The occupation of π₆ in 4-chlorophenol from energy bounds alone

4-Chlorophenol, C₆H₅ClO, is the planar ring C(OH)–CH–CH–C(Cl)–CH–CH, numbered 1 to 6 in that order, with O7 on C1 and Cl8 on C4. The ring atoms lie on a circle in the yz plane, with z pointing from its centre to C1 and numbers increasing from +z towards +y, and outside bonds are radial (120° angles within substituents, O–H turned towards the next ring atom). It has C1–C2 = 1.41, C2–C3 = 1.40, C3–C4 = 1.40, C4–C5 = 1.40, C5–C6 = 1.40, C6–C1 = 1.40, C1–O7 = 1.35, C4–Cl8 = 1.75, O–H = 0.97 and C–H = 1.09 Å. Ĥ is the Coulomb Hamiltonian of 10 π electrons (56 more are frozen) in 8 orbitals: π₁² π₂² π₃² π₄² π₅² of Hartree–Fock (RHF) in cc-pVDZ, and the 3 virtual π combinations closest to the STO-3G space. Its rounded integrals define a finite-basis problem, not the continuum one. Energies are in mEh, with totals counted from E(RHF) = −764.502 Eh. The Fock levels are π₁ −599 (61% on O7), π₂ −528 (34% on Cl8), π₃ −451 (53% on Cl8), π₄ −354 (26% each on C2 and C6), π₅ −313 (26% on C4), π₆ 219 (31% on C5), π₇ 227 (32% on C1) and π₈ 445 (19% on C1). Percentages are uncertified weights of orbitals on atoms and, below, of vectors in excitations i → a of the RHF determinant (only the largest are listed).

ψ is the lowest of 1176 ¹A′ states (in Cs), and A is the occupation of π₆, the number of electrons in that orbital. Operators are projected on these states. Enclose ⟨A⟩ in ψ from the concavity of the lowest energy of Ĥ + λA, using a sharp floor under the second level and these trial states, found anew at each λ in fixed orbitals: Ritz vectors in the Hartree–Fock determinant's Krylov spaces. Bounds are rounded outwards. Widths are taken from the printed bounds; other table entries, intermediate steps and diagnostics use unrounded values.

As exceptions, the worked example's bounds on ⟨A⟩, its δ, each λ* and ratios quoted in the text come from the printed numbers. The Ritz bound U is rounded up, and Temple's L down.

The RHF value is 0. A's spectrum lies between A₋ = 0 and A₊ = 2. With ψ as a trial state, the lowest ¹A′ level of Ĥ + λA obeys E₀(λ) ≤ E₀(0) + λ⟨A⟩. So ⟨A⟩ is enclosed by a Ritz bound U ≥ E₀(0) and Temple's L = E − σ²/(β − E) ≤ E₀(±λ), where E and σ are a trial state's mean energy and spread. β is the second level (at λ = 0, 44% π₅ → π₆) rounded down, and is proved by an untimed Cholesky factorization after lifting the lowest state. λ is in mEh.

Krylov 6 (6 functions) has U = −66.789. At λ = 20, L = −65.2646 − 5.0712²/(181 + 65.2646) ≈ −65.370, so ⟨A⟩ ≥ (−65.370 + 66.789)/20 ≈ 0.070. At λ = −20, L = −68.4537 − 5.5914²/(155 + 68.4537) ≈ −68.594, so ⟨A⟩ ≤ (−66.789 + 68.594)/20 ≈ 0.091.
λ | E | σ | β | L | ⟨A⟩
−100 | −77.030 | 9.28 | 94 | −77.534 | ≤ 0.108
−50 | −71.262 | 6.46 | 134 | −71.466 | ≤ 0.094
−20 | −68.454 | 5.59 | 155 | −68.594 | ≤ 0.091
−10 | −67.603 | 5.40 | 162 | −67.730 | ≤ 0.095
−5 | −67.191 | 5.32 | 165 | −67.314 | ≤ 0.105
0 | −66.789 | 5.26 | 169 | −66.907 | –
5 | −66.396 | 5.20 | 172 | −66.509 | ≥ 0.056
10 | −66.011 | 5.15 | 175 | −66.121 | ≥ 0.066
20 | −65.265 | 5.07 | 181 | −65.370 | ≥ 0.070
50 | −63.202 | 5.00 | 197 | −63.299 | ≥ 0.069
100 | −60.251 | 5.22 | 219 | −60.349 | ≥ 0.064

Summed over excited states, the uncertified curvature −E₀″(0) is χ = 2×0.152²/537 (22% π₂ → π₇) + 2×0.109²/546 (41% π₂ → π₇) + 2×0.134²/635 (32% π₄² → π₆²) + 2×0.0801²/880 (17% π₄ π₅ → π₆ π₇) + … ≈ 0.000354. If the uncertainty δ = U − L(0) = 0.118 and χ stayed constant, ±λ would give a width of 2δ/λ + χλ, which is least, 0.018, at λ* = √(0.236/0.000354) ≈ 26. Of the actual 0.021, rounding aside, about 48% comes from the errors of L, 37% from curvature and the rest from the error of U.

For each trial space, trying round λ in a range set by λ*, the excitation gap and A's spread, and with the width in units of 0.0797, the distance from RHF's 0 to the uncertified true 0.0797:
trial | dimension | ms each | δ | λ* | best λ tried | lower | upper | width
RHF | 1 | <0.1 | 310 | 1300 | 1000, −100 | A₋ | A₊ | 25
Krylov 2 | 2 | 3 | 43 | 490 | 1000, −100 | A₋ | 0.85 | 11
Krylov 4 | 4 | 5 | 2.8 | 130 | 200, −100 | 0.04 | 0.17 | 1.6
Krylov 6 | 6 | 6 | 0.12 | 26 | ±20 | 0.070 | 0.091 | 0.26
Krylov 8 | 8 | 8 | 0.027 | 12 | ±10 | 0.0752 | 0.0844 | 0.12
Krylov 12 | 12 | 11 | 0.00026 | 1.2 | ±1 | 0.07922 | 0.08012 | 0.011

From Krylov 6 to Krylov 12, δ shrinks 460-fold and the width 23-fold. The largest changes of occupation from RHF are π₄ −0.077, π₅ −0.069, π₆ +0.080, π₇ +0.077 and π₈ +0.032 (uncertified).